Consistent marginals for the spin-(½, 1) XXZ two-leg ladder

Each cell n ∈ ℤ has spins aₙ and bₙ of lengths ½ and 1 (ħ = 1), and

H = Σₙ [aˣₙaˣₙ₊₁ + aʸₙaʸₙ₊₁ + bˣₙbˣₙ₊₁ + bʸₙbʸₙ₊₁ + 0.5 (aᶻₙaᶻₙ₊₁ + bᶻₙbᶻₙ₊₁) + 2 (aˣₙbˣₙ + aʸₙbʸₙ) + aᶻₙbᶻₙ].

Bound the ground-state energy per cell, e, by requiring a cluster's density matrix to look translation invariant.

Gaps and percentages come from the printed, rounded numbers, unless stated otherwise.

On the consecutive sites b₁, a₂, b₂, a₃, b₃ (written b₁…b₃), sharing each term equally among its copies gives

K = aˣ₂aˣ₃ + aʸ₂aʸ₃ + (1/2) (bˣ₁bˣ₂ + bʸ₁bʸ₂ + bˣ₂bˣ₃ + bʸ₂bʸ₃ + aᶻ₂aᶻ₃ + aᶻ₂bᶻ₂ + aᶻ₃bᶻ₃) + (1/4) (bᶻ₁bᶻ₂ + bᶻ₂bᶻ₃) + aˣ₂bˣ₂ + aʸ₂bʸ₂ + aˣ₃bˣ₃ + aʸ₃bʸ₃,

whose translates add up to H. The lowest sectors of K begin at −2.9643 for total Sᶻ = 0 (26 states), −2.840 for ±1 (22) and −2.118 for ±2 (13). So e ≥ −2.9643 (bounds are verified and rounded outwards). Averaged over translations, the true state has the same reduced density matrix (marginal) on b₁a₂b₂ and b₂a₃b₃, and minimizing ⟨K⟩ under that condition raises the bound to −2.8734. To see what matters, each row below requires one more operator to have the same mean on all its copies in the cluster. Each was picked for its gain and simplicity, from up to 13 tried at that step.

operator | copies' means in the previous optimal density matrix | e ≥ | part of the full gain so far | lost if only this row is dropped (from unrounded values)
(bᶻₙ)²aˣₙ₊₁bˣₙ₊₁ + (bᶻₙ)²aʸₙ₊₁bʸₙ₊₁ | −0.20, −0.35 | −2.9196 | 49% | 0.5%
bᶻₙaᶻₙ₊₁ | −0.023, 0.037 | −2.9098 | 60% | 22%
bᶻₙbᶻₙ₊₁ | −0.25, −0.15 | −2.9029 | 68% | 22%
{aₙ₊₁·bₙ, bₙ·bₙ₊₁} (anticommutator) | −1.35, −1.46 | −2.8893 | 83% | 2%
bˣₙaˣₙ₊₁ + bʸₙaʸₙ₊₁ | 0.436, 0.467 | −2.88101 | 92% | 12%
aˣₙbˣₙ + aʸₙbʸₙ | −0.628, −0.639 | −2.8795 | 93% | 3%
(bᶻₙ)² | 0.506, 0.513, 0.539 | −2.8775 | 95% | 2%

The multipliers of these conditions add terms that cancel between translates. Rounded, they give the certificate

K′ = aˣ₂aˣ₃ + aʸ₂aʸ₃ + 0.5 (bˣ₁bˣ₂ + bʸ₁bʸ₂) + 0.5 (bˣ₂bˣ₃ + bʸ₂bʸ₃) + 0.5 aᶻ₂aᶻ₃ − 0.15 bᶻ₁bᶻ₂ + 0.65 bᶻ₂bᶻ₃ + 1.45 (aˣ₂bˣ₂ + aʸ₂bʸ₂) + 0.55 (aˣ₃bˣ₃ + aʸ₃bʸ₃) + 0.5 aᶻ₂bᶻ₂ + 0.5 aᶻ₃bᶻ₃ + 0.2 [(bᶻ₁)²aˣ₂bˣ₂ + (bᶻ₁)²aʸ₂bʸ₂] − 0.2 [(bᶻ₂)²aˣ₃bˣ₃ + (bᶻ₂)²aʸ₃bʸ₃] − 1.05 bᶻ₁aᶻ₂ + 1.05 bᶻ₂aᶻ₃ + 0.1 {a₂·b₁, b₁·b₂} − 0.1 {a₃·b₂, b₂·b₃} − 0.65 (bˣ₁aˣ₂ + bʸ₁aʸ₂) + 0.65 (bˣ₂aˣ₃ + bʸ₂aʸ₃) − 0.2 (bᶻ₁)² + 0.1 (bᶻ₂)² + 0.1 (bᶻ₃)².

The lowest sectors of K′ begin at −2.87812 for total Sᶻ = 0, −2.87730 for ±1 and −2.789 for ±2. So e ≥ −2.8782. The last row's −2.8775 uses the multipliers before rounding, and the full −2.8734 uses all the conditions, in separate certificates.

Matrix-product states of bond dimension χ give e ≤ −2.656 (χ = 2), −2.732 (χ = 4), −2.747 (χ = 8) and −2.750 (χ = 16 to 32). The best product state found has −2.250, so the correlation energy is about 0.500. The table's three lower bounds impose no condition, equal means for the terms of H, and equal marginals. The gap from the third to −2.750 is given relative to the correlation energy.

best cluster tried of each length | states | no condition | terms of H | marginals | gap | time
a₁…b₂ | 36 | −3.207 | −3.207 | −3.207 | 91% | 0.4 s
b₁…b₃ | 108 | −2.9643 | −2.928 | −2.8734 | 25% | 0.1 s
a₁…b₃ | 216 | −2.901 | −2.861 | −2.855 | 21% | 0.2 s
b₁…b₄ | 648 | −2.879 | −2.835 | −2.828 | 16% | 1 s

Hence −2.828 ≤ e ≤ −2.750. The lower bound comes from the marginals on b₁…b₄, by a separate certificate that is not printed. On b₁…b₄, operators outside H close 8% of the gap left at −2.835.

uncertified mean (a selection) | optimum on 5 spins | on 7 | trial state
aˣₙaˣₙ₊₁ + aʸₙaʸₙ₊₁ | −0.255 | −0.229 | −0.220
bˣₙbˣₙ₊₁ + bʸₙbʸₙ₊₁ | −1.056 | −1.009 | −0.967
aᶻₙaᶻₙ₊₁ | −0.058 | −0.042 | −0.037
bᶻₙbᶻₙ₊₁ | −0.191 | −0.198 | −0.173
aˣₙbˣₙ + aʸₙbʸₙ | −0.628 | −0.638 | −0.635
aᶻₙbᶻₙ | −0.182 | −0.194 | −0.188
(bᶻₙ)²aˣₙ₊₁bˣₙ₊₁ + (bᶻₙ)²aʸₙ₊₁bʸₙ₊₁ | −0.324 | −0.335 | −0.334
bᶻₙaᶻₙ₊₁ | 0.016 | 0.026 | 0.024

The optimum has entropy 1.34 bits on b₁…b₃ but 1.90 on b₁a₂b₂, a drop that no translation-invariant state can have. On b₁…b₄ the drop is 0.88 bits.

With coefficient g on O = aᶻₙbᶻₙ, equal marginals within a₁…b₃ and freshly optimized trial states with χ ≤ 16 give:

g | e ≥ | e ≤ | product state | gap | ⟨O⟩ at the optimum | in the trial state
0.25 | −2.728 | −2.625 | −2.250 | 27% | −0.149 | −0.145
0.5 | −2.767 | −2.663 | −2.250 | 25% | −0.163 | −0.160
1 | −2.855 | −2.750 | −2.250 | 21% | −0.190 | −0.188
1.5 | −2.957 | −2.850 | −2.250 | 18% | −0.216 | −0.215
2 | −3.071 | −2.964 | −2.250 | 15% | −0.241 | −0.240